Raising a lower bound a few Pauli strings at a time: 3 electrons in 3 orbitals of the radical cation of ketenimine with its C1–H5 bond stretched to 2.45 Å

C₂H₃N⁺, the radical cation of ketenimine (SMILES C=C=N, with its heavy atoms numbered from the left), with its C1–H5 bond stretched from 1.08 to 2.45 Å. We keep 3 electrons in 3 localized ROHF/6-31G* orbitals of the doublet, and freeze the other 18. Filled in the mean field: 1 = σ(C1–H5). Half filled: 2 = p(C1) − p(N). Empty: 3 = σ*(C1–H5).

Let a_p and b_p remove an up and a down electron from orbital p, and E_pq = a_p†a_q + b_p†b_q. Then H = Σ h_pq E_pq + ½ Σ (pq|rs) (E_pq E_rs − δ_qr E_ps) is defined by these rounded integrals, with h_pq = h_qp and (pq|rs) = (qp|rs) = (rs|pq). Any others are set to zero. That can drop small repulsion integrals, apart from their mean field, which we add to h. With that and the rounding, this H is only a model of the active space. Energies are in millihartree.
h11 = −1462, h22 = −1347, h33 = −1175, h13 = −178
(11|11) = 450, (11|22) = 372, (11|33) = 407, (22|22) = 478, (22|33) = 285, (33|33) = 506
(12|12) = 28, (13|13) = 150, (23|23) = 11
(11|13) = 65, (22|13) = 122, (33|13) = −69
(12|23) = 16

Number the spin orbitals so that c_p = a_p and c_(p+3) = b_p. The Jordan–Wigner transformation gives each a qubit, with c_j = Z_1⋯Z_(j−1)(X_j + iY_j)/2, so that its occupation is (1 − Z_j)/2. Then H is this sum:
−2656 + 273.5 Z1 + 235.25 Z2 + 155.25 Z3 + 273.5 Z4 + 235.25 Z5 + 155.25 Z6 + 86 Z1Z2 + 64.25 Z1Z3 + 112.5 Z1Z4 + 93 Z1Z5 + 101.75 Z1Z6 − 26.5 Y1Y3 − 26.5 X1X3 + 68.5 Z2Z3 + 93 Z2Z4 + 119.5 Z2Z5 + 71.25 Z2Z6 + 101.75 Z3Z4 + 71.25 Z3Z5 + 126.5 Z3Z6 + 86 Z4Z5 + 64.25 Z4Z6 − 26.5 Y4Y6 − 26.5 X4X6 + 68.5 Z5Z6 − 33 Y1Z2Y3 − 33 X1Z2X3 − 33 Y4Z5Y6 − 33 X4Z5X6 − 16.25 Z1Y4Z5Y6 − 16.25 Z1X4Z5X6 + 7 Y1Y2Y4Y5 + 7 Y1Y2X4X5 + 4 Y1Y2Y5Y6 + 4 Y1Y2X5X6 − 16.25 Y1Z2Y3Z4 − 30.5 Y1Z2Y3Z5 + 17.25 Y1Z2Y3Z6 + 7 X1X2Y4Y5 + 7 X1X2X4X5 + 4 X1X2Y5Y6 + 4 X1X2X5X6 − 16.25 X1Z2X3Z4 − 30.5 X1Z2X3Z5 + 17.25 X1Z2X3Z6 − 30.5 Z2Y4Z5Y6 − 30.5 Z2X4Z5X6 + 4 Y2Y3Y4Y5 + 4 Y2Y3X4X5 + 2.75 Y2Y3Y5Y6 + 2.75 Y2Y3X5X6 + 4 X2X3Y4Y5 + 4 X2X3X4X5 + 2.75 X2X3Y5Y6 + 2.75 X2X3X5X6 + 17.25 Z3Y4Z5Y6 + 17.25 Z3X4Z5X6 + 37.5 Y1Z2Y3Y4Z5Y6 + 37.5 Y1Z2Y3X4Z5X6 + 37.5 X1Z2X3Y4Z5Y6 + 37.5 X1Z2X3X4Z5X6

E₀ is the lowest energy of this finite-basis H for N↑ = 2 up and N↓ = 1 down electrons. ⟨H⟩ is linear in the moments, the expectation values of Pauli strings. As H is real, we can take the state to be real. Then strings with an odd number of Y's have moment zero, and so do those that change N↑ by an odd number. Minimizing ⟨H⟩ over all values of the moments that meet a chosen set of necessary conditions is a semidefinite program, and gives a lower bound (the moment or sum-of-squares hierarchy, or bootstrap).

The conditions that we impose are:
- Box bounds: every moment is within ±1.
- The square O†O has ⟨O†O⟩ ≥ 0 for every real combination O of the operators in a chosen basis, so that their moment matrix ⟨A†B⟩ is positive semidefinite. The basis can hold 1 and any string that is quadratic in the fermions: a single Z, or X or Y on each of two qubits with Z's between them, times i if it has one Y. The matrix has two blocks: mixed, for those that change N↑ by one, and same-spin, for the others. A moment enters the program when it first appears in H or in a condition, so a larger basis can bring new unknowns. So we test a candidate on the known part of its matrix, leaving out the operators whose products with it are new moments.
- Sum rules: ⟨(2N↑ − 4)P⟩ = ⟨(2N↓ − 2)P⟩ = 0 for every operator P that the basis can hold, where 2N↑ = 3 − Z1 − Z2 − Z3 and 2N↓ = 3 − Z4 − Z5 − Z6.

This H is small enough to diagonalize, so we do that first. To make a trial state, we take the main kets of the exact lowest state, and optimize and round their amplitudes. This trial state, which we don't normalize, gives an upper bound. Its kets give the qubits in order, with Z = 1 on 0 and Z = −1 on 1.
ψ = 50|110100⟩ + 18|011001⟩ − 13|110001⟩ − 10|101010⟩
Its energy is U ≈ −3164.264, and its correlation energy, counted from its first ket, is 59. By the gap we mean U minus the lower bound, and by a gain or loss a rise or fall of the lower bound. We also use E₀ to judge our progress and decide when to stop.

We start with these operators in the basis:
Block same-spin: 1, Z1, iY1X2, Y1Y2, iY1Z2X3, Y1Z2Y3, X1X2, iX1Y2, X1Z2X3, iX1Z2Y3, Z2, iY2X3, Y2Y3, X2X3, iX2Y3, Z3
The bound is then −3704.

At each step we look for single operators or small groups that would rule out the current minimizer, and shortlist them, mainly by cheap estimates that use ψ. We try each candidate by solving again, and keep the one that raises the bound most per operator. Those that we show or work through are picked afterwards: the winner, and a sample that favours large gains and violations. Choices are made before rounding, and ties or very near ties are broken arbitrarily. Gains, losses and computed bounds follow from the rounded gaps, so a very small gain or loss shows as zero. Moments, matrix entries, weights and other diagnostics are each rounded from unrounded values, so they can disagree in the last digits, or show as zero when small. Numbers are computed in floating point unless they are called proved. Proved bounds are rounded outwards, and the windows between them come from the printed numbers, as do percentages. By the minimizer we mean the optimal moments, taken near their analytic centre if they aren't unique.

The dual solution is a certificate: it writes ⟨H⟩ as the bound plus nonnegative terms, such as weighted squares. A term's slack is its value in ψ, so the slacks add up to the gap and show where the bound, or ψ, falls short. In a tight certificate, an operator's square can therefore have a large weight only if the operator nearly annihilates ψ. A certificate's split into squares isn't unique, so squares that we quote in different places can come from different splits.

Step 1. The gap is 540. We try 22 candidates, and show 7.
(a) The minimizer has ⟨Z3Z6⟩ = −1 (0.83 in ψ), ⟨Z3⟩ = 0.94 and ⟨Z6⟩ = 1. For O = iY3Z4Z5X6 − Y3Z4Z5Y6 + iX3Z4Z5Y6,
⟨O†O⟩ = 3 − 2⟨Z6⟩ + 2⟨Z3Z6⟩ − 2⟨Z3⟩ = 3.00 − 2.00 − 2.00 − 1.88 = −2.88, against 1.8 in ψ.
Adding iY3Z4Z5X6, Y3Z4Z5Y6 and iX3Z4Z5Y6 would constrain ⟨Z3Z6⟩ and ⟨Z6⟩, whose box-bound terms have slack 85 + 18 = 103. They gain 83.
(b) The minimizer has ⟨Y4Y6⟩ = 1 (−0.42 in ψ; coefficient −26.5 in ⟨H⟩, counting every term with this moment), ⟨Y1Z2Y3Z5⟩ = 1 (0.15 in ψ; coefficient −30.5 in ⟨H⟩), ⟨Y1Z2Y3Z6⟩ = −1 (−0.15 in ψ; coefficient 17.25 in ⟨H⟩), ⟨Z5Z6⟩ = 1 and ⟨Y1Z2Y3Y4Z5Y6⟩ = −1. For O = Y1Z2Y3 − Z5 + 0.8 Y4Z5Y6 + 0.8 Z6,
⟨O†O⟩ = 3.28 − 2⟨Y1Z2Y3Z5⟩ + 1.6⟨Y1Z2Y3Y4Z5Y6⟩ + 1.6⟨Y1Z2Y3Z6⟩ − 1.6⟨Y4Y6⟩ − 1.6⟨Z5Z6⟩ = 3.28 − 2.00 − 1.60 − 1.60 − 1.60 − 1.60 = −5.12, against 1.5 in ψ.
Adding Y4Z5Y6, Z5 and Z6 would bring in 4 new moments, and constrain ⟨Z3Z6⟩, ⟨Y1Z2Y3Z6⟩, ⟨X1Z2X3Z6⟩, ⟨Y4Z5Y6⟩ and 9 more, whose box-bound terms have slack 85 + 28 + 28 + 26 + 136 = 303. They gain 372, and separately they gain 166, 16 and 161.
Gains from other candidates: Z4, Y4Z5Y6 and Z6 → 372; Y4Z5Y6 → 166; Y4Z5Y6, X4Z5X6 and Z6 → 382; X4Z5X6 → 166; Z6 → 161.
We keep Y4Z5Y6. The new certificate has Y4Z5Y6 in the square of Y4Z5Y6 + 0.58 Z3 + 0.45 Y1Z2Y3 − 0.88 + …, with weight 41, and its cross terms with Y4Z5Y6 supply all of the coefficient 37.5 of ⟨Y1Z2Y3Y4Z5Y6⟩ in ⟨H⟩.

In tables, O combines the new operators, and perhaps some already in the basis, so that its square has a negative average at the minimizer.

Step 2. The gap is 374. We try 22 candidates, and show 8.
Terms with most slack, taking at most one from each block: 46(1 + ⟨Z3Z6⟩) has 85; the square of Y4Z5Y6 + 0.58 Z3 + 0.45 Y1Z2Y3 − 0.89 + … with weight 41 has 40; 33(1 + ⟨Y1Z2Y3Z6⟩) has 28.
The off-diagonal moments that lower the minimizer's energy most, relative to ψ, are ⟨Y4Z5Y6⟩ = 0.77 (−0.42 in ψ; coefficient −33 in ⟨H⟩), ⟨X4Z5X6⟩ = 0.77 (−0.42 in ψ; coefficient −33 in ⟨H⟩) and ⟨Y4Y6⟩ = 0.77 (−0.42 in ψ; coefficient −26.5 in ⟨H⟩).
The minimizer has ⟨X4Z5X6⟩ = 0.77 (−0.42 in ψ; coefficient −33 in ⟨H⟩), ⟨Z3X4Z5X6⟩ = −1 (−0.42 in ψ; coefficient 17.25 in ⟨H⟩), ⟨X1Z2X3X4Z5X6⟩ = −1 (−0.58 in ψ; coefficient 37.5 in ⟨H⟩), ⟨Z3⟩ = 0.27 and ⟨X1Z2X3⟩ = 0.13. For O = X4Z5X6 + 0.7 Z3 + 0.6 X1Z2X3 − 0.6,
⟨O†O⟩ = 2.21 + 1.4⟨Z3X4Z5X6⟩ + 1.2⟨X1Z2X3X4Z5X6⟩ − 1.2⟨X4Z5X6⟩ − 0.84⟨Z3⟩ − 0.72⟨X1Z2X3⟩ = 2.21 − 1.40 − 1.20 − 0.92 − 0.23 − 0.09 = −1.63, against 0.71 in ψ.
Adding X4Z5X6 would bring in 4 new moments, and constrain ⟨Z3X4Z5X6⟩, ⟨Y1Z2Y3X4Z5X6⟩, ⟨X1Z2X3X4Z5X6⟩ and ⟨Z2X4Z5X6⟩, whose box-bound terms have slack 19 + 16 + 16 + 8 = 59. It gains 78.
Other candidates:
add | O | ⟨O†O⟩ | in ψ | gain
Y4Y5 | Y4Y5 + 0.7 X1X2 + 0.6 Y1Y2 + 0.6 X2X3 | −1.9 | 1.1 | 15
Y4Y5, iX4Y5, X5X6 | Y4Y5 + 0.9 Y1Y2 + 0.9 X1X2 + 0.9 X5X6 + 0.7 iX4Y5 | −5.7 | 2.0 | 36
X4Z5X6, Z5, Z6 | Z5 − 0.9 Z6 − 0.8 Y1Z2Y3 − 0.8 Z3 − 0.8 X4Z5X6 | −7.9 | 1.5 | 255
Z5, Z6 | Z5 − Z6 − 0.8 Y1Z2Y3 − 0.8 Z3 | −5.1 | 1.6 | 206
Z6 | Z6 + 0.6 Y1Z2Y3 + 0.6 Z3 − 0.7 | −1.9 | 1.3 | 160
iY3Z4Z5X6, Y3Z4Z5Y6, X3Z4Z5X6 | Y3Z4Z5Y6 − 0.8 iY3Z4Z5X6 − 0.8 X3Z4Z5X6 | −1.3 | 1.6 | 16
iY3Z4Z5X6, X3Z4Z5X6, iX3Z4Z5Y6 | iX3Z4Z5Y6 + 0.8 iY3Z4Z5X6 + 0.8 X3Z4Z5X6 | −1.3 | 1.6 | 16
We keep Z6.

Step 3. The gap is 214.2. We try 22 candidates, and show 9.
Terms with most slack: the square of Z6 + 0.77 Y4Z5Y6 + 0.59 Z3 − 0.93 + … with weight 49 has 46; 34(1 + ⟨Z3X4Z5X6⟩) has 19.
(a) The minimizer has ⟨Y1Z2Y3Z4⟩ = −1 (0.15 in ψ; coefficient −16.25 in ⟨H⟩) and ⟨Y1Z2Y3X4Z5X6⟩ = −1 (−0.58 in ψ; coefficient 37.5 in ⟨H⟩). For O = Y1Z2Z3Y4 + 0.7 X3X4 − 0.7 X3Z4Z5X6,
⟨O†O⟩ = 1.98 + 1.4⟨Y1Z2Y3Z4⟩ + 1.4⟨Y1Z2Y3X4Z5X6⟩ = 1.98 − 1.40 − 1.40 = −0.82, against 1.4 in ψ.
Adding Y1Z2Z3Y4, X3X4 and X3Z4Z5X6 would constrain ⟨Y1Z2Y3X4Z5X6⟩ and ⟨Y1Z2Y3Z4⟩, whose box-bound terms have slack 16 + 12 = 28. They gain 11.6.
(b) The minimizer has ⟨Z1Z3⟩ = 0.11 (−0.94 in ψ), ⟨Z3X4Z5X6⟩ = −1 (−0.42 in ψ; coefficient 17.25 in ⟨H⟩) and ⟨X1Z2X3X4Z5X6⟩ = −1. For O = X4Z5X6 + 0.6 Y1Z2Y3 + 0.6 X1Z2X3 + 0.6 Z3,
⟨O†O⟩ = 2.08 + 1.2⟨Y1Z2Y3X4Z5X6⟩ + 1.2⟨X1Z2X3X4Z5X6⟩ + 1.2⟨Z3X4Z5X6⟩ − 0.72⟨Z1Z3⟩ = 2.08 − 1.20 − 1.20 − 1.20 − 0.08 = −1.60, against 0.85 in ψ.
Adding X4Z5X6 would bring in 4 new moments, and constrain ⟨Z3X4Z5X6⟩, ⟨Y1Z2Y3X4Z5X6⟩, ⟨X1Z2X3X4Z5X6⟩, ⟨Z2X4Z5X6⟩ and ⟨Z4Z6⟩, whose box-bound terms have slack 19 + 16 + 16 + 8 + 0 = 59. It gains 56.0.
Gains from other candidates: Z4 → 46.3; Z4, X4Z5X6 and Z5 → 94.8; X4X5 → 15.9; Z5 → 46.3; X5X6 → 9.9; iY1Z2Z3X4, iY1Z2Z3Z4Z5X6 and iX3Y4 → 11.6; X1Z2Z3X4, X1Z2Z3Z4Z5X6 and Y3Y4 → 11.6.
We keep X4Z5X6.

Step 4. The gap is 158.2. We try 22 candidates, and show 7.
Terms with most slack: the square of Z6 + 0.64 Z3 + 0.47 Y1Z2Y3 − 1.09 + … with weight 48 has 57; 14(1 − ⟨Y1Z2Y3Z5⟩) has 12; 14(1 − ⟨X1Z2X3Z5⟩) has 12.
Off the diagonal, the energy is lowered most by ⟨Y1Z2Y3Z5⟩ = 1 (0.15 in ψ; coefficient −30.5 in ⟨H⟩), ⟨X1Z2X3Z5⟩ = 1 (0.15 in ψ; coefficient −30.5 in ⟨H⟩), ⟨Z2Y4Z5Y6⟩ = 0.99 (0.42 in ψ; coefficient −30.5 in ⟨H⟩) and ⟨Z2X4Z5X6⟩ = 0.99 (0.42 in ψ; coefficient −30.5 in ⟨H⟩).
add | O | ⟨O†O⟩ | in ψ | gain
Z4 | Z4 − 0.6 Z1 + 0.6 Y1Z2Y3 + 0.6 X1Z2X3 | −1.5 | 2.1 | 38.8
Y4Y5, Y5Y6 | Y1Y2 + Y2Y3 + 0.9 Y4Y5 + 0.9 Y5Y6 | −4.3 | 2.0 | 26.3
iY4Z5X6 | Y4Z5Y6 − 0.7 Z2 − 0.7 iY4Z5X6 | −0.81 | 0.44 | 39.8
X4X5, Y5Y6, X5X6 | Y1Y2 + Y2Y3 + Y5Y6 + X5X6 + 0.7 X4X5 | −9.0 | 1.8 | 42.2
iX4Z5Y6 | Y4Z5Y6 − 0.7 Z2 + 0.7 iX4Z5Y6 | −0.81 | 0.53 | 39.8
Z5 | Z5 − 0.6 Y1Z2Y3 − 0.6 X1Z2X3 − 0.6 Z3 | −1.6 | 1.4 | 38.8
Y1Z2Z3Y4, iX1Z2Z3Y4, X3X4 | Y1Z2Z3Y4 + 0.8 X3X4 + 0.7 iX1Z2Z3Y4 | −0.66 | 1.3 | 5.9
We keep iY4Z5X6.

Step 5. The gap is 118.4. We try 22 candidates, and show 10.
Terms with most slack: the square of Z3 + 0.92 Z6 + 0.88 Y1Z2Y3 − 1 + … with weight 25 has 19; 7.3(1 + ⟨Y1Z2Y3Z4⟩) has 8; 7.3(1 + ⟨X1Z2X3Z4⟩) has 8.
(a) The minimizer has ⟨Y1Z2Y3Z4⟩ = −1 (0.15 in ψ; coefficient −16.25 in ⟨H⟩), ⟨X1Z2X3Z4⟩ = −1 (0.15 in ψ; coefficient −16.25 in ⟨H⟩), ⟨Z1Z3⟩ = −0.18 (−0.94 in ψ), ⟨Z4Z6⟩ = −1, ⟨Y1Z2Y3Z6⟩ = 0.09 and ⟨X1Z2X3Z6⟩ = 0.09. For O = Z4 + 0.6 Z6 + 0.5 Y1Z2Y3 + 0.5 X1Z2X3,
⟨O†O⟩ = 1.86 + 1.2⟨Z4Z6⟩ + ⟨Y1Z2Y3Z4⟩ + ⟨X1Z2X3Z4⟩ + 0.6⟨Y1Z2Y3Z6⟩ + 0.6⟨X1Z2X3Z6⟩ − 0.5⟨Z1Z3⟩ = 1.86 (diagonal) − 3.00 (cross terms) = −1.14, against 1.3 in ψ.
Adding Z4 would constrain ⟨Y1Z2Y3Z4⟩, ⟨X1Z2X3Z4⟩ and ⟨Z4Z6⟩, whose box-bound terms have slack 8 + 8 + 0 = 16. It gains 34.0.
(b) The minimizer has ⟨Z3Z6⟩ = −0.47 (0.83 in ψ), ⟨Z3Z5⟩ = 1 and ⟨Z5Z6⟩ = 0.66. For O = Z5 − 0.9 Z3 − 0.8 Z6,
⟨O†O⟩ = 2.45 − 1.8⟨Z3Z5⟩ − 1.6⟨Z5Z6⟩ + 1.44⟨Z3Z6⟩ = 2.45 − 1.80 − 1.06 − 0.68 = −1.09, against 1.2 in ψ.
Adding Z5 would constrain ⟨Y1Z2Y3Z5⟩, ⟨X1Z2X3Z5⟩, ⟨Z3Z5⟩, ⟨Z1Z5⟩ and ⟨Z5⟩, whose box-bound terms have slack 6 + 6 + 2 + 1 + 0 = 15. It gains 34.0.
Gains from other candidates: Y4Y5 → 11.7; Y4Y5, X4X5 and Y5Y6 → 34.7; Y4Y5 and Y5Y6 → 21.0; X4X5 → 11.7; Y5Y6 and X5X6 → 21.8; X5X6 → 7.1; iY1Z2Z3X4, X1Z2Z3X4 and Y3Y4 → 4.6; Y1Z2Z3Y4, iX1Z2Z3Y4 and X3X4 → 4.6.
We keep Z4. To see why Z4 and Z6 go together, note that Z4|110100⟩ = −Z6|110100⟩. So this ket of ψ is annihilated by Z4 + Z6. Its square averages to 0.13 in ψ, against 1.0 for Z4 alone. The new certificate has Z4 in the square of Z6 + 0.79 Z4 + 0.77 Z3 + 0.57 Z1 + …, with weight 36.

Step 6. The gap is 84.4. We try 22 candidates, and show 8.
Terms with most slack: the square of Z6 + 0.95 Z3 + 0.75 X4Z5X6 − 1.02 + … with weight 32 has 17; 7.0(1 + ⟨Y1Y2Y4Y5⟩) has 7; 7.0(1 + ⟨Y1Y2X4X5⟩) has 7.
Off the diagonal, the energy is lowered most by ⟨Y4Z5Y6⟩ = −0.03 (−0.42 in ψ; coefficient −33 in ⟨H⟩), ⟨X4Z5X6⟩ = −0.03 (−0.42 in ψ; coefficient −33 in ⟨H⟩), ⟨Y4Y6⟩ = −0.03 (−0.42 in ψ; coefficient −26.5 in ⟨H⟩) and ⟨X4X6⟩ = −0.03 (−0.42 in ψ; coefficient −26.5 in ⟨H⟩).
add | O | ⟨O†O⟩ | in ψ | gain
Y4Y5 | Y4Y5 + 0.9 Y1Y2 + 0.9 X1X2 | −2.1 | 1.4 | 18.0
Y4Y5, X4X5, Y5Y6 | Y1Y2 + X1X2 + 0.8 Y5Y6 + 0.6 Y4Y5 + 0.6 X4X5 | −5.6 | 1.6 | 46.5
Y4Y5, X4X5, X5X6 | Y1Y2 + X1X2 + 0.8 X5X6 + 0.6 Y4Y5 + 0.6 X4X5 | −5.6 | 1.6 | 46.5
Y4Y5, Y5Y6, X5X6 | Y1Y2 + X1X2 + 0.9 Y5Y6 + 0.8 X5X6 + 0.7 Y4Y5 | −8.0 | 0.28 | 44.0
X4X5 | X4X5 + 0.9 Y1Y2 + 0.9 X1X2 | −2.1 | 1.4 | 18.0
Y5Y6, X5X6 | Y1Y2 + X1X2 + Y5Y6 + X5X6 | −6.7 | 0.38 | 25.7
iY1Z2Z3Z4X5, Y1Z2Z3Z4Y5, X2Z3X4 | Y1Z2Z3Z4Y5 − 0.7 iY1Z2Z3Z4X5 − 0.7 X2Z3X4 | −0.82 | 0.67 | 6.2
iY1Z2Z3Z4X5, Y2Z3Y4, iX2Z3Y4 | iX2Z3Y4 + 0.7 iY1Z2Z3Z4X5 + 0.7 Y2Z3Y4 | −0.82 | 0.67 | 5.9
We keep Y4Y5. The new certificate has Y4Y5 in the square of Y1Y2 + X1X2 + 0.89 Y4Y5 + 0.57 Y2Y3 + …, with weight 3.9, and its cross terms with Y4Y5 supply all of the coefficient 7 of ⟨X1X2Y4Y5⟩ in ⟨H⟩.

Step 7. The gap is 66.4. We try 22 candidates, and show 8.
(a) The minimizer has ⟨X1X2X4X5⟩ = −1 (0.00 in ψ; coefficient 7 in ⟨H⟩) and ⟨Z5⟩ = 0.96. For O = iY2Z3Z4X5 + 0.7 iX1Z2Z3Y4 − 0.7 Y2Z3Z4Y5,
⟨O†O⟩ = 1.98 + 1.4⟨X1X2X4X5⟩ − 1.4⟨Z5⟩ = 1.98 − 1.40 − 1.34 = −0.76, against 0.67 in ψ.
Adding iX1Z2Z3Y4, iY2Z3Z4X5 and Y2Z3Z4Y5 would constrain ⟨X1X2X4X5⟩, whose box-bound term has slack 7. They gain 4.6.
(b) The minimizer has ⟨Y1Y2X4X5⟩ = −1 (0.00 in ψ; coefficient 7 in ⟨H⟩) and ⟨Z1Z2⟩ = 0.61. For O = X4X5 + 0.9 Y1Y2 + 0.9 X1X2,
⟨O†O⟩ = 2.62 + 1.8⟨Y1Y2X4X5⟩ + 1.8⟨X1X2X4X5⟩ − 1.62⟨Z1Z2⟩ = 2.62 − 1.80 − 1.80 − 0.99 = −1.97, against 1.4 in ψ.
Adding X4X5 would bring in the new moments ⟨Y1Z2Y3X4X5⟩ and ⟨X1Z2X3X4X5⟩, and constrain ⟨Y1Y2X4X5⟩, ⟨X1X2X4X5⟩, ⟨Y2Y3X4X5⟩ and ⟨X2X3X4X5⟩, whose box-bound terms have slack 7 + 7 + 3 + 3 = 20. It gains 16.2.
Gains from other candidates: X4X5, Y5Y6 and X5X6 → 42.1; X4X5 and X5X6 → 28.5; Y5Y6 → 12.1; X5X6 → 12.1; Y1Z2Z3Y4, X2Z3Z4X5 and iX2Z3Z4Y5 → 4.6; X1Z2Z3Z4X5, iX1Z2Z3Z4Y5 and Y2Z3Y4 → 4.6.
We keep X4X5.

Step 8. The gap is 50.2. We try 22 candidates, and show 7.
Terms with most slack: the square of Z6 + 0.81 Z3 + 0.7 Y4Z5Y6 − 0.95 + … with weight 36 has 17; 4.0(1 + ⟨Y1Y2Y5Y6⟩) has 3.5; 4.0(1 + ⟨Y1Y2X5X6⟩) has 3.5.
(a) The minimizer has ⟨Y1Y2Y5Y6⟩ = −1 (−0.12 in ψ; coefficient 4 in ⟨H⟩), ⟨Y1Y2X5X6⟩ = −1 (−0.12 in ψ; coefficient 4 in ⟨H⟩), ⟨X1X2Y5Y6⟩ = −1 (−0.12 in ψ; coefficient 4 in ⟨H⟩), ⟨Z1Z2⟩ = 0.56, ⟨Z5Z6⟩ = 0.62 and ⟨X1X2X5X6⟩ = −1. For O = Y1Y2 + X1X2 + Y5Y6 + X5X6,
⟨O†O⟩ = 4 − 2⟨Z1Z2⟩ + 2⟨Y1Y2Y5Y6⟩ + 2⟨Y1Y2X5X6⟩ + 2⟨X1X2Y5Y6⟩ + 2⟨X1X2X5X6⟩ − 2⟨Z5Z6⟩ = 4.00 (diagonal) − 10.36 (cross terms) = −6.36, against 0.38 in ψ.
Adding Y5Y6 and X5X6 would bring in 4 new moments, and constrain ⟨Y1Y2Y5Y6⟩, ⟨Y1Y2X5X6⟩, ⟨X1X2Y5Y6⟩, ⟨X1X2X5X6⟩ and 4 more, whose box-bound terms have slack 4 + 4 + 4 + 4 + 12 = 28. They gain 25.9, and separately they gain 12.3 and 12.3.
(b) The minimizer has ⟨Z5⟩ = 0.93. For O = iX2Z3Z4Y5 + 0.7 iY1Z2Z3Z4Z5X6 + 0.7 X2Z3Z4X5,
⟨O†O⟩ = 1.98 + 1.4⟨Y1Y2X5X6⟩ − 1.4⟨Z5⟩ = 1.98 − 1.40 − 1.30 = −0.72, against 0.51 in ψ.
Adding iY1Z2Z3Z4Z5X6, X2Z3Z4X5 and iX2Z3Z4Y5 would constrain ⟨Y1Y2X5X6⟩, whose box-bound term has slack 4. They gain 2.4.
Gains from other candidates: Y5Y6 → 12.3; X5X6 → 12.3; Y1Z2Z3Z4Y5, iY2Z3Z4Z5X6 and X2Z3Z4Z5X6 → 1.7; iY1Z2Z3Z4Z5X6, Y2Z3Z4Y5 and iX2Z3Z4Y5 → 1.7; iX1Z2Z3Z4Y5, iY2Z3Z4Z5X6 and iX3Z4Y5 → 1.9.
We keep Y5Y6 and X5X6. The new certificate has Y5Y6 in the square of Y1Y2 + X1X2 + 0.69 Y2Y3 + 0.49 Y5Y6 + …, with weight 4.1, and its cross terms with Y5Y6 supply all of the coefficient 4 of ⟨X1X2Y5Y6⟩ in ⟨H⟩.

Step 9. The gap is 24.28. We try 17 candidates, and show 10.
(a) The minimizer has ⟨Z3Z6⟩ = −0.22 (0.83 in ψ), ⟨Y1Z2X3Y4Z5X6⟩ = 0.69 and ⟨Y1Z2Y3Y4Z5Y6⟩ = −0.69. For O = iY1Z2Z3X4 + 0.8 iY3Z4Z5X6 + 0.8 iX3Z4Z5Y6,
⟨O†O⟩ = 2.28 − 1.6⟨Y1Z2X3Y4Z5X6⟩ + 1.6⟨Y1Z2Y3Y4Z5Y6⟩ + 1.28⟨Z3Z6⟩ = 2.28 − 1.10 − 1.10 − 0.28 = −0.20, against 1.5 in ψ.
Adding iY1Z2Z3X4, iY3Z4Z5X6 and iX3Z4Z5Y6 gains 0.23.
(b) The minimizer has ⟨Y1Y2Y4Y5⟩ = −0.41 (0.00 in ψ; coefficient 7 in ⟨H⟩), ⟨X1X2Y4Y5⟩ = −0.41 (0.00 in ψ; coefficient 7 in ⟨H⟩), ⟨Z5⟩ = 0.93 and ⟨Z1Z2⟩ = 0.53. For O = Y4Y5 − 0.8 iY4X5 + 0.6 Y1Y2 + 0.6 X1X2,
⟨O†O⟩ = 2.36 − 1.6⟨Z5⟩ + 1.2⟨Y1Y2Y4Y5⟩ + 1.2⟨X1X2Y4Y5⟩ − 0.72⟨Z1Z2⟩ = 2.36 − 1.49 − 0.49 − 0.49 − 0.38 = −0.49, against 0.34 in ψ.
Adding iY4X5 would bring in 6 new moments. It gains 3.18.
Gains from other candidates: iX4Y5 → 3.18; iY1Z2Z3X4, iX1Z2Z3Y4 and iY3Z4Z5X6 → 0.01; iY1Z2Z3X4, X2Z3Z4X5 and iX2Z3Z4Y5 → 0.01; Y1Z2Z3Y4, X1Z2Z3X4 and X3Z4Z5X6 → 0.01; Y1Z2Z3Y4, X2Z3Z4X5 and iX2Z3Z4Y5 → 0.01; iY1Z2Z3Z4X5, Y1Z2Z3Z4Y5 and iX2Z3Y4 → 0.01; X1Z2Z3X4, iY2Z3Z4X5 and Y2Z3Z4Y5 → 0.01; X1Z2Z3Z4X5, iX1Z2Z3Z4Y5 and iY2Z3X4 → 0.01.
We keep iY4X5. Note that iY4X5|110100⟩ = Y4Y5|110100⟩. So this ket of ψ is annihilated by iY4X5 − Y4Y5. Its square averages to 0.13 in ψ, against 1.0 for iY4X5 alone. The new certificate has iY4X5 in the square of iY4X5 − 0.8 Y4Y5 − 0.56 Y1Y2 − 0.56 X1X2 + …, with weight 7.9.

Step 10. The gap is 21.10. We try 10 candidates.
Terms with most slack: the square of Z6 + 0.84 Z3 + 0.7 X4Z5X6 − 0.94 + … with weight 36 has 18.
Off the diagonal, the energy is lowered most by ⟨Y4Z5Y6⟩ = −0.01 (−0.42 in ψ; coefficient −33 in ⟨H⟩), ⟨X4Z5X6⟩ = −0.01 (−0.42 in ψ; coefficient −33 in ⟨H⟩) and ⟨Y4Y6⟩ = −0.01 (−0.42 in ψ; coefficient −26.5 in ⟨H⟩).
As a check, we then solve for each operator not yet in block same-spin, with these gains: iX4Y5 → 1.28; iX4Z5Y6 → 0.90; Z5 → 0.00; iY5X6 → 0.02; iX5Y6 → 0.03.
The best of these is also the best of our candidates. We keep iX4Y5. Note that iX4Y5|110100⟩ = −X4X5|110100⟩. So this ket of ψ is annihilated by iX4Y5 + X4X5. Its square averages to 0.13 in ψ, against 1.0 for iX4Y5 alone. The new certificate has iX4Y5 in the square of X4X5 + 0.99 iX4Y5 + 0.92 iY4X5 − 0.91 Y4Y5 + …, with weight 73.

Step 11. The gap is 19.82. We try 7 candidates, and show 5.
add | O | ⟨O†O⟩ | in ψ | gain
iX4Z5Y6 | X4Z5X6 + 0.8 Z3 + 0.7 Y1Z2Y3 + 0.7 iX4Z5Y6 + 0.7 Z6 − 0.9 | −0.086 | 0.51 | 1.06
iY1Z2Z3X4, iX1Z2Z3Y4, iY3Z4Z5X6 | iY3Z4Z5X6 + 0.8 iY1Z2Z3X4 + 0.8 iX1Z2Z3Y4 | −0.059 | 1.5 | 0.01
iY1Z2Z3X4, iY3Z4Z5X6, iX3Z4Z5Y6 | iY1Z2Z3X4 + 0.8 iX3Z4Z5Y6 + 0.7 iY3Z4Z5X6 | −0.075 | 1.3 | 0.03
Y1Z2Z3Y4, X1Z2Z3X4, X3Z4Z5X6 | X3Z4Z5X6 − 0.8 Y1Z2Z3Y4 + 0.8 X1Z2Z3X4 | −0.059 | 1.5 | 0.01
X1Z2Z3X4, Y3Z4Z5Y6, X3Z4Z5X6 | X1Z2Z3X4 − 0.8 Y3Z4Z5Y6 + 0.7 X3Z4Z5X6 | −0.075 | 1.3 | 0.03
We keep iX4Z5Y6. Note that iX4Z5Y6|110100⟩ = −iY4Z5X6|110100⟩. So this ket of ψ is annihilated by iX4Z5Y6 + iY4Z5X6. Its square averages to 0.13 in ψ, against 1.0 for iX4Z5Y6 alone. The new certificate has iX4Z5Y6 in the square of X4Z5X6 + 0.95 iX4Z5Y6 + 0.78 iY4Z5X6 + 0.12 Z4 + …, with weight 60, and its cross terms with iX4Z5Y6 supply −14 of the coefficient −33 of ⟨Y4Z5Y6⟩ in ⟨H⟩.

Step 12. The gap is 18.76. We try 14 candidates, and show 5.
Gains from some candidates: iX5Y6 → 0.05; iY1Z2Z3X4, iX1Z2Z3Y4 and iY3Z4Z5X6 → 0.18; iY1Z2Z3X4, iX1Z2Z3Y4 and iX3Z4Z5Y6 → 0.18; Y1Z2Z3Y4, X1Z2Z3X4 and X3Z4Z5X6 → 0.18; Y1Z2Z3Y4, Y3Z4Z5Y6 and X3Z4Z5X6 → 0.16.
A larger group can help where its members can't. So when progress is slow, we may also add many of a block's operators at once, and repeatedly drop those that the certificate needs least. Of the groups along the way that are small enough for one step (never over 14) and keep over 15% of the gain that the pruning starts with, we take the one that gains most per operator. Blocks that lack fewer than four operators are left out. A dash means that the operators added gain too little to be worth pruning, or that pruning left no such group.
block | missing operators | gain from all | group left by pruning | its gain | per operator
mixed | 36 | 18.66 | iY1Z2Z3Z4Z5X6, Y1Z2Z3Z4Z5Y6, iX1Z2Z3Z4Z5Y6, iX3Y4, X3Z4Z5X6, iX3Z4Z5Y6 | 7.16 | 1.19
We keep iY1Z2Z3Z4Z5X6, Y1Z2Z3Z4Z5Y6, iX1Z2Z3Z4Z5Y6, iX3Y4, X3Z4Z5X6 and iX3Z4Z5Y6.

Step 13. The gap is 11.60. We try 22 candidates, and show 8.
Terms with most slack: the square of Z3 + 0.93 Z6 + 0.79 X1Z2X3 − 0.69 + … with weight 39 has 9.6.
add | O | ⟨O†O⟩ | in ψ | gain
iY1Z2Z3X4 | iX1Z2Z3Z4Z5Y6 + 0.8 Y1Z2Z3Z4Z5Y6 + 0.7 iX3Z4Z5Y6 + 0.5 iY1Z2Z3X4 + 0.5 X3Z4Z5X6 − 0.4 iX3Y4 | −0.052 | 0.029 | 1.86
iY1Z2Z3X4, X1Z2Z3X4, X3X4 | Y1Z2Z3Z4Z5Y6 + 0.8 iX1Z2Z3Z4Z5Y6 + 0.7 iY1Z2Z3X4 − 0.7 X1Z2Z3X4 − 0.6 X3X4 | −0.27 | 0.12 | 7.74
iY1Z2Z3X4, iY3Z4Z5X6, Y3Z4Z5Y6 | iY1Z2Z3X4 + iY3Z4Z5X6 + iX3Z4Z5Y6 − 0.8 Y3Z4Z5Y6 + 0.8 X3Z4Z5X6 | −0.61 | 0.16 | 7.14
iY1Z2Z3X4, X3X4 | Y1Z2Z3Z4Z5Y6 + 0.9 iX1Z2Z3Z4Z5Y6 + 0.7 iX3Z4Z5Y6 + 0.6 iY1Z2Z3X4 − 0.5 X3X4 + 0.5 X3Z4Z5X6 | −0.16 | 0.080 | 4.28
Y1Z2Z3Y4, iX1Z2Z3Y4, X1Z2Z3Z4Z5X6 | Y1Z2Z3Y4 + iY1Z2Z3Z4Z5X6 + 0.8 iX1Z2Z3Y4 − 0.8 X1Z2Z3Z4Z5X6 + 0.5 iX3Y4 − 0.5 X3Z4Z5X6 | −0.61 | 0.028 | 8.54
Y1Z2Z3Y4, iX1Z2Z3Y4, Y3Z4Z5Y6 | Y1Z2Z3Y4 + 0.8 iX1Z2Z3Y4 + 0.5 iY1Z2Z3Z4Z5X6 + 0.4 iX1Z2Z3Z4Z5Y6 + 0.4 Y3Z4Z5Y6 − 0.4 X3Z4Z5X6 | −0.17 | 0.057 | 9.08
Y1Z2Z3Y4, iY3Z4Z5X6, Y3Z4Z5Y6 | Y1Z2Z3Y4 + Y3Z4Z5Y6 − X3Z4Z5X6 − 0.8 iY3Z4Z5X6 − 0.8 iX3Z4Z5Y6 | −0.61 | 0.16 | 9.33
X1Z2Z3X4, iY3Z4Z5X6, Y3Z4Z5Y6 | X1Z2Z3X4 − Y3Z4Z5Y6 + X3Z4Z5X6 + 0.8 iY3Z4Z5X6 + 0.8 iX3Z4Z5Y6 | −0.61 | 0.16 | 6.71
We keep Y1Z2Z3Y4, iY3Z4Z5X6 and Y3Z4Z5Y6.

With 21 operators added, the bound is −3166.531 and the gap is 2.267. We stop here to keep the program small.

Gains from completing one block: same-spin → 0.001; mixed → 2.166.
Putting every allowed operator into the basis would leave a gap of 0.101.

To see which of the first 12 choices still matter, we take each out of the final basis in turn:
operators | gain when added | loss if removed now
Y4Z5Y6 | 166 | 89.4
Z6 | 160 | 22.52
X4Z5X6 | 56.0 | 44.0
iY4Z5X6 | 39.8 | 3.00
Z4 | 34.0 | 50.5
Y4Y5 | 18.0 | 18.90
X4X5 | 16.2 | 18.90
Y5Y6, X5X6 | 25.9 | 26.16
iY4X5 | 3.18 | 1.03
iX4Y5 | 1.28 | 1.03
iX4Z5Y6 | 1.06 | 8.09
iY1Z2Z3Z4Z5X6, Y1Z2Z3Z4Z5Y6, iX1Z2Z3Z4Z5Y6, iX3Y4, X3Z4Z5X6, iX3Z4Z5Y6 | 7.16 | 16.49

A cheaper search takes the candidate with the highest score per operator at each step, without trying the others. Let −v be the lowest eigenvalue that the candidate's block would have at the minimizer, and s the average in ψ of that eigenvector's square. From the same start, each score picks up to 18 operators, and stops sooner if it finds no candidate that fits. These are its picks, and the gap after each:
By the violation v: Y4Z5Y6 → 374; Z6 → 214.2; Z4 → 167.9; Y4Y5 → 152.8; Y5Y6 → 141.0; X5X6 → 126.2; X4X5 → 113.0; X4Z5X6 → 59.5; iY4Z5X6 → 24.28; iY4X5 → 21.10; iX4Y5 → 19.82; iX4Z5Y6 → 18.76; iY1Z2Z3X4, iX1Z2Z3Y4 and iY3Z4Z5X6 → 18.58; iX3Z4Z5Y6 → 16.85; Y1Z2Z3Y4 → 12.52; X1Z2Z3X4 → 11.51.
By the relative violation v/(v + s): Y4Z5Y6 → 374; X4Z5X6 → 295.9; Z5 → 284.6; Z6 → 119.4; iY4Z5X6 → 84.4; Y4Y5 → 66.4; X4X5 → 50.2; Y5Y6 → 37.9; X5X6 → 24.28; iY4X5 → 21.10; iX4Y5 → 19.82; iY5X6 → 19.80; iX5Y6 → 19.74; iX4Z5Y6 → 18.51; iY1Z2Z3X4, iX1Z2Z3Y4, iY3Z4Z5X6 and iX3Z4Z5Y6 → 16.66.
By their product v²/(v + s): Y4Z5Y6 → 374; Z6 → 214.2; Z5 → 167.9; Y5Y6 and X5X6 → 142.2; Y4Y5 → 126.2; X4X5 → 113.0; X4Z5X6 → 59.5; iY4Z5X6 → 24.28; iY4X5 → 21.10; iX4Y5 → 19.82; iX4Z5Y6 → 18.76; iY5X6 → 18.71; iX5Y6 → 18.51; iY1Z2Z3X4, iX1Z2Z3Y4, iY3Z4Z5X6 and iX3Z4Z5Y6 → 16.66.
The search above, which also added many operators at once and pruned them, left 11.60 after 18 operators.

The sum-of-squares certificate for the conditions that we chose, rounded to rational numbers and verified in exact arithmetic, proves E₀ ≥ −3166.532. These are some of its main squares:
weight | operator | slack
822 | X4X5 + iX4Y5 + 0.99 iY4X5 − 0.99 Y4Y5 + … | 0.002
821 | X1X2 − iY1X2 − iX1Y2 − 0.99 Y1Y2 + … | 0.001
819 | Y2Y3 + iX2Y3 + iY2X3 − X2X3 + … | 0.0005
57 | Y1Z2Y3 + 0.88 X4Z5X6 + 0.81 iX1Z2Y3 + 0.56 Z3 + … | 0.77
24 | iY1Z2Z3Z4Z5X6 − 0.77 Y1Z2Z3Z4Z5Y6 − 0.75 iY3Z4Z5X6 − 0.74 X3Z4Z5X6 + … | 0.67
15 | Y4Y5 + 0.94 Y1Y2 − 0.84 iY4X5 + 0.53 X2X3 + … | 0.34
Note that X4X5|110100⟩ = −iX4Y5|110100⟩. So this ket of ψ is annihilated by X4X5 + iX4Y5. Its square averages to 0.13 in ψ, against 1.0 for X4X5 alone.

With the trial state, we have proved −3166.532 ≤ E₀ ≤ −3164.263, a window of 2.269, or 3.8% of ψ's correlation energy. Our earlier diagonalization gave E₀ ≈ −3164.365, so the lower bound is off by 2.167 and the upper by 0.102.